Delsarte–Yudin bounds for 53 pure states on ℂP² with the Riesz repulsion 1/r⁴

N = 53 pure states of a system with 3 levels act as classical particles. Unit vectors x and y have the distance r = √(1 − |⟨x,y⟩|²). The energy E sums 1/r⁴ over all 1378 pairs, and E₀ is its minimum.

Bounds are rounded outwards (lower ones down, upper ones up). Gaps come from the printed bounds, and shares of the gap are rounded so that they add up.

With t = |⟨x,y⟩|², a pair has f(t) = 1/(1 − t)². The zonal polynomials of ℂP² are P₁ = (3t − 1)/2, P₂ = (10t² − 8t + 1)/3, P₃ = (35t³ − 45t² + 15t − 1)/4, P₄ = (126t⁴ − 224t³ + 126t² − 24t + 1)/5, P₅ = (462t⁵ − 1050t⁴ + 840t³ − 280t² + 35t − 1)/6, … By the addition theorem, each structure factor S_k = 1 + (2/53) Σ_pairs P_k(t) is a sum of squares. For h = Σ c_k P_k,
E = 1404.5 c₀ − 26.5 h(1) + Σ_pairs (f − h) + 26.5 Σ_(k≥1) c_k S_k,
so E₀ ≥ 1404.5 c₀ − 26.5 h(1) if h ≤ f and c₁, c₂, … ≥ 0.

Where should h touch f? The uniform moments are ⟨t^j⟩ = 1/3, 1/6, 1/10, 1/15, 1/21, … If S₁ to S_m vanished, a particle's 52 partners would have Σ t^j = 53⟨t^j⟩ − 1 = 50/3, 47/6, 43/10, 38/15, 32/21, … up to j = m. Rule m, the Gauss or Radau quadrature for these sums, puts w partners at each root t of a polynomial. As f's derivatives are nonnegative, its Hermite interpolant there is an h ≤ f. Each has c_k ≥ 0, and proves E₀ ≥ 26.5 Σ w f. The last column is the rule's own 1 + Σ w P_(m+1)(t), which no real configuration can make negative. All entries are calculated from the unrounded t and w.
m | polynomial | t (w) | f(t) | lower bound | S_(m+1)
1 | 78t − 25 | 0.321 (52) | 2.166 | 2984 | −8.3
2 | t(100t − 47) | 0 (16.54), 0.470 (35.46) | 1.000, 3.560 | 3783 | −5.4
3 | 440t² − 316t + 35 | 0.137 (30.51), 0.581 (21.49) | 1.342, 5.706 | 4334 | −1.7
4 | t(175t² − 145t + 23) | 0 (6.53), 0.214 (28.15), 0.615 (17.32) | 1.000, 1.618, 6.739 | 4473.2 | 0.78
At m = 5, 595t³ − 405t² + 15t + 7 has a root outside (0, 1). Rule 4 has S₆ = 4.2, S₇ = −1.4, S₈ = 0.94, S₉ = 1.1, S₁₀ = 1.5.

For an explicit h of degree 4, round the nodes to 0, 0.2, 0.2, 0.6, 0.6 (doubled where h is tangent). Calculated unrounded and shown to 4 decimals, f's divided differences are
order 0: 1, 1.5625, 1.5625, 6.25, 6.25
order 1: 2.8125, 3.9063, 11.7188, 31.25
order 2: 5.4688, 19.5313, 48.8281
order 3: 23.4375, 73.2422
order 4: 83.0078
h = 1 + 2.8125t + 5.4688t(t − 0.2) + 23.4375t(t − 0.2)² + 83.0078t(t − 0.2)²(t − 0.6)
= 1 + 0.6641t + 19.3359t² − 59.5703t³ + 83.0078t⁴
= 4.0208 + 12.2247 P₁ + 14.841 P₂ + 10.057 P₃ + 3.294 P₄.
Here f − h = t(t − 0.2)²(t − 0.6)² f⁽⁵⁾(ξ)/120 ≥ 0, h(1) = 44.4375 and E₀ ≥ 4469.

Rule 4 violates S₇ ≥ 0. Linear programs go further, with h ≤ f proved in interval arithmetic.
degree | k > 4 held at S_k ≈ 0 | nearest shells t (w) with w ≥ 0.01, uncertified | lower bound | next S_k ≤ −0.002 (k ≤ 18) | seconds
7 | 7 | 0.027 (9.2), 0.232 (25.96), 0.618 (16.83) | 4483.0 | S₈ = −0.40 | 0.03
8 | 7, 8 | 0.078 (7.82), 0.244 (23.59), 0.619 (16.63) | 4486.2 | – | 0.03

The best of 1000 numerical descents has, numerically, 15 kinds of site, with t from 0.0004 to 0.690. Its verified energy gives 4486.2 ≤ E₀ ≤ 4534.0. Relative to the upper bound, the gap is 34% at degree 1, 17% at 2, 4.4% at 3, 1.3% at 4, 1.1% at 7 and 1.1% at 8.

Of the remaining gap of 47.8, Σ (f − h) supplies 59.9% (all shares are uncertified, and from unrounded values). Here the trial's pairs are assigned to the relaxed optimum's nearest shell in t:
r | partners, relaxed | partners, trial | share of gap
0.617 | 16.6 | 16.45 | 48.1%
0.870 | 23.6 | 21.58 | 11.0%
0.960 | 7.82 | 9.66 | 0.5%
1.000 | 3.95 | 4.3 | 0.3%
The S_k supply 40.1%. Forbidding P_k at degree 8 adds the last column to the relative gap. A 0 means zero within the solvers' tolerance.
k | c_k | relaxed S_k | trial S_k | share of gap | loss
1 | 12.6 | 0 | 4.2×10⁻⁵ | under 0.1% | 62%
2 | 15.6 | 0 | 0.0014 | 1.2% | 29%
3 | 10.8 | 0 | 0.0062 | 3.8% | 15%
4 | 3.77 | 0 | 0.044 | 9.2% | 2.6%
5 | 0 | 1.1 | 1.5 | 0% | 0
6 | 0 | 3.2 | 2.3 | 0% | 0
7 | 0.636 | 0 | 0.41 | 14.5% | 0.29%
8 | 0.356 | 0 | 0.58 | 11.4% | 0.071%

No slack term can exceed the gap, so a ground state has every r ≥ 0.33 (by interval bounds on the last f − h; the trial's least is 0.557) and S₁ ≤ 47.8/(26.5c₁) ≤ 0.15.